Completing the square for a well between two plateaus

(a) A particle on the line has H = −d²/dx² + V with V = 4 tanh⁴x − 2 tanh²x − (1/2) tanh x (ħ²/2m = 1). E₀ is its lowest energy. Bound E₀ from below by factorizing H, and from above by a trial state.
(b) As in (a), with V = 12 tanh⁴x − 2 tanh²x − (1/2) tanh x.
(c) As in (a), with V = 20 tanh⁴x − 2 tanh²x − (1/2) tanh x.

Bounds are rounded outwards (lower ones down, upper ones up). Gaps, and the percentages by which bounds miss, come from the rounded numbers as printed.

(a) Put t = tanh x ∈ (−1, 1), so that t′ = 1 − t² and V = 4t⁴ − 2t² − t/2, which tends to 5/2 on the left and 3/2 on the right.

For real W(x), integrating ‖ψ′ + Wψ‖² by parts gives H = A†A + U, with A = d/dx + W and U = V + W′ − W². As A†A ≥ 0, E₀ ≥ inf U, and a number lies under U if the difference can be written with no negative term.

With W = at³, U = −a²t⁶ + (4 − 3a)t⁴ + (3a − 2)t² − t/2, and inf U is largest near a = 1.24. For W = t³,
  W′ = 3t² − 3t⁴ and W² = t⁶
  U = −t⁶ + t⁴ + t² − t/2
  U + 1/16 = −t⁶ + t⁴ + t² − t/2 + 1/16 = (t − 1/4)² + t⁴(t + 1)(1 − t) ≥ 0
so E₀ ≥ −1/16 > −0.063.

With W = bt³ + at, U = −b²t⁶ + (−2ab − 3b + 4)t⁴ + (−a² − a + 3b − 2)t² − t/2 + a, and inf U is largest near a = 0.301 and b = 0.863. For W = 7t³/8 + t/4,
  W′ = −21t⁴/8 + 19t²/8 + 1/4 and W² = 49t⁶/64 + 7t⁴/16 + t²/16
  U = −49t⁶/64 + 15t⁴/16 + 5t²/16 − t/2 + 1/4
  U − 185/2048 = (t − 1/2)²[(1 − t)[(t + 1)[(49/64)(t + 1/2)² + 27/128] + 27/128] + 13/512] + 141t²/1024 ≥ 0
so E₀ ≥ 185/2048 > 0.090.

With W = kt³ + bt + a, U = −k²t⁶ + (−2bk − 3k + 4)t⁴ − 2akt³ + (−b² − b + 3k − 2)t² − (2ab + 1/2)t + b − a², and inf U is largest near a = −0.193, b = 0.466 and k = 0.826. For W = 4t³/5 + 19t/40 − 17/80,
  W′ = −12t⁴/5 + 77t²/40 + 19/40 and W² = 16t⁶/25 + 19t⁴/25 − 17t³/50 + 361t²/1600 − 323t/1600 + 289/6400
  U = −16t⁶/25 + 21t⁴/25 + 17t³/50 − 481t²/1600 − 477t/1600 + 2751/6400
  U − 7/25 = (t + 1)[(t − 1/2)²[(1 − t)[(16/25)(t + 1/2)² + 3/25] + 361/3200] + (343/3200)(t − 9/14)²] + 47/6400 ≥ 0
so E₀ ≥ 7/25 = 0.28.

Upper bound. The mean energy of any trial state is at least E₀. Take ψ = φ = e^(x/4) sech x, so that ψ′/φ = 1/4 − t. Averaging over the normalized φ², (n + 2)⟨tⁿ⁺¹⟩ = n⟨tⁿ⁻¹⟩ + (1/2)⟨tⁿ⟩, so ⟨t⟩ = 1/4, ⟨t²⟩ = 3/8 and ⟨t⁴⟩ = 31/128. Then
  kinetic = ⟨t² − t/2 + 1/16⟩ = 3/8 − 1/8 + 1/16 = 5/16
  potential = ⟨4t⁴ − 2t² − t/2⟩ = 31/32 − 3/4 − 1/8 = 3/32
and E₀ ≤ 5/16 + 3/32 = 13/32 < 0.407.

So 0.280 ≤ E₀ ≤ 0.407, a gap of 14% of the zero-point energy (0.902). Numerically (uncertified) E₀ ≈ 0.3875. On the same scale the lower bounds −0.063, 0.090 and 0.280 miss it by 50%, 33% and 12%, and the upper by 2.2%. In the numerical state, and for the last W, ⟨A†A⟩ makes up 2% of E₀ − 7/25 and ⟨U − 7/25⟩ the other 98%.

(b) Put t = tanh x ∈ (−1, 1), so that t′ = 1 − t² and V = 12t⁴ − 2t² − t/2, which tends to 21/2 on the left and 19/2 on the right.

With W = at, U = 12t⁴ − (a² + a + 2)t² − t/2 + a, and inf U is largest near a = 1.47. For W = t,
  W′ = 1 − t² and W² = t²
  U = 12t⁴ − 4t² − t/2 + 1
  U − 2/5 = 12t⁴ − 4t² − t/2 + 3/5 = 12(t² − 1/5)² + (4/5)(t − 5/16)² + 67/1600 ≥ 0
so E₀ ≥ 2/5 = 0.4.

With W = bt³ + at, U = −b²t⁶ + (−2ab − 3b + 12)t⁴ + (−a² − a + 3b − 2)t² − t/2 + a, and inf U is largest near a = 1.30 and b = 1.60. For W = 3t³/2 + 4t/3,
  W′ = −9t⁴/2 + 19t²/6 + 4/3 and W² = 9t⁶/4 + 4t⁴ + 16t²/9
  U = −9t⁶/4 + 7t⁴/2 − 11t²/18 − t/2 + 4/3
  U − 947/864 = −9t⁶/4 + 7t⁴/2 − 11t²/18 − t/2 + 205/864 = (t − 1/2)²[(t + 1/2)²[(9/4)(t + 1)(1 − t) + 1/8] + 19/288] + (125/192)(t − 1/3)² ≥ 0
so E₀ ≥ 947/864 > 1.09.

Upper bound. Take ψ = φ = e^(x/5) (sech x)^(11/5), so that ψ′/φ = 1/5 − 11t/5. Averaging over the normalized φ², (n + 22/5)⟨tⁿ⁺¹⟩ = n⟨tⁿ⁻¹⟩ + (2/5)⟨tⁿ⟩, so ⟨t⟩ = 1/11, ⟨t²⟩ = 19/99 and ⟨t⁴⟩ = 293/3663. Then
  kinetic = ⟨121t²/25 − 22t/25 + 1/25⟩ = 209/225 − 2/25 + 1/25 = 8/9
  potential = ⟨12t⁴ − 2t² − t/2⟩ = 1172/1221 − 38/99 − 1/22 = 3887/7326
and E₀ ≤ 8/9 + 3887/7326 = 10399/7326 < 1.42.

So 1.09 ≤ E₀ ≤ 1.42, a gap of 20% of the zero-point energy (1.63). Numerically (uncertified) E₀ ≈ 1.386. On the same scale the lower bounds 0.40 and 1.09 miss it by 60% and 18%, and the upper by 2.1%. In the numerical state, and for the last W, ⟨A†A⟩ makes up 5% of E₀ − 947/864 and ⟨U − 947/864⟩ the other 95%.

(c) Put t = tanh x ∈ (−1, 1), so that t′ = 1 − t² and V = 20t⁴ − 2t² − t/2, which tends to 37/2 on the left and 35/2 on the right.

With W = at, U = 20t⁴ − (a² + a + 2)t² − t/2 + a, and inf U is largest near a = 1.93. For W = 3t/2,
  W′ = 3/2 − 3t²/2 and W² = 9t²/4
  U = 20t⁴ − 23t²/4 − t/2 + 3/2
  U − 7/8 = 20t⁴ − 23t²/4 − t/2 + 5/8 = 20(t² − 1/6)² + (9/10)(t − 5/18)² + t²/60 ≥ 0
so E₀ ≥ 7/8 = 0.875.

With W = bt³ + at, U = −b²t⁶ + (−2ab − 3b + 20)t⁴ + (−a² − a + 3b − 2)t² − t/2 + a, and inf U is largest near a = 1.82 and b = 2.17. For W = 17t³/8 + 7t/4,
  W′ = −51t⁴/8 + 37t²/8 + 7/4 and W² = 289t⁶/64 + 119t⁴/16 + 49t²/16
  U = −289t⁶/64 + 99t⁴/16 − 7t²/16 − t/2 + 7/4
  U − 77/48 = (t − 1/3)²[(t + 1/3)²[(289/64)(t + 1)(1 − t) + 385/576] + 613/864] + (35/576)(t − 2/9)² ≥ 0
so E₀ ≥ 77/48 > 1.604.

Upper bound. Take ψ = φ = (sech x)^(8/3), so that ψ′/φ = −8t/3. Averaging over the normalized φ², (n + 16/3)⟨tⁿ⁺¹⟩ = n⟨tⁿ⁻¹⟩, so ⟨t⟩ = 0, ⟨t²⟩ = 3/19 and ⟨t⁴⟩ = 27/475. Then
  kinetic = ⟨64t²/9⟩ = 64/57
  potential = ⟨20t⁴ − 2t² − t/2⟩ = 108/95 − 6/19 = 78/95
and E₀ ≤ 64/57 + 78/95 = 554/285 < 1.944.

So 1.604 ≤ E₀ ≤ 1.944, a gap of 16% of the zero-point energy (2.08). Numerically (uncertified) E₀ ≈ 1.9019. On the same scale the lower bounds 0.875 and 1.604 miss it by 49% and 14%, and the upper by 2.0%. In the numerical state, and for the last W, ⟨A†A⟩ makes up 5% of E₀ − 77/48 and ⟨U − 77/48⟩ the other 95%.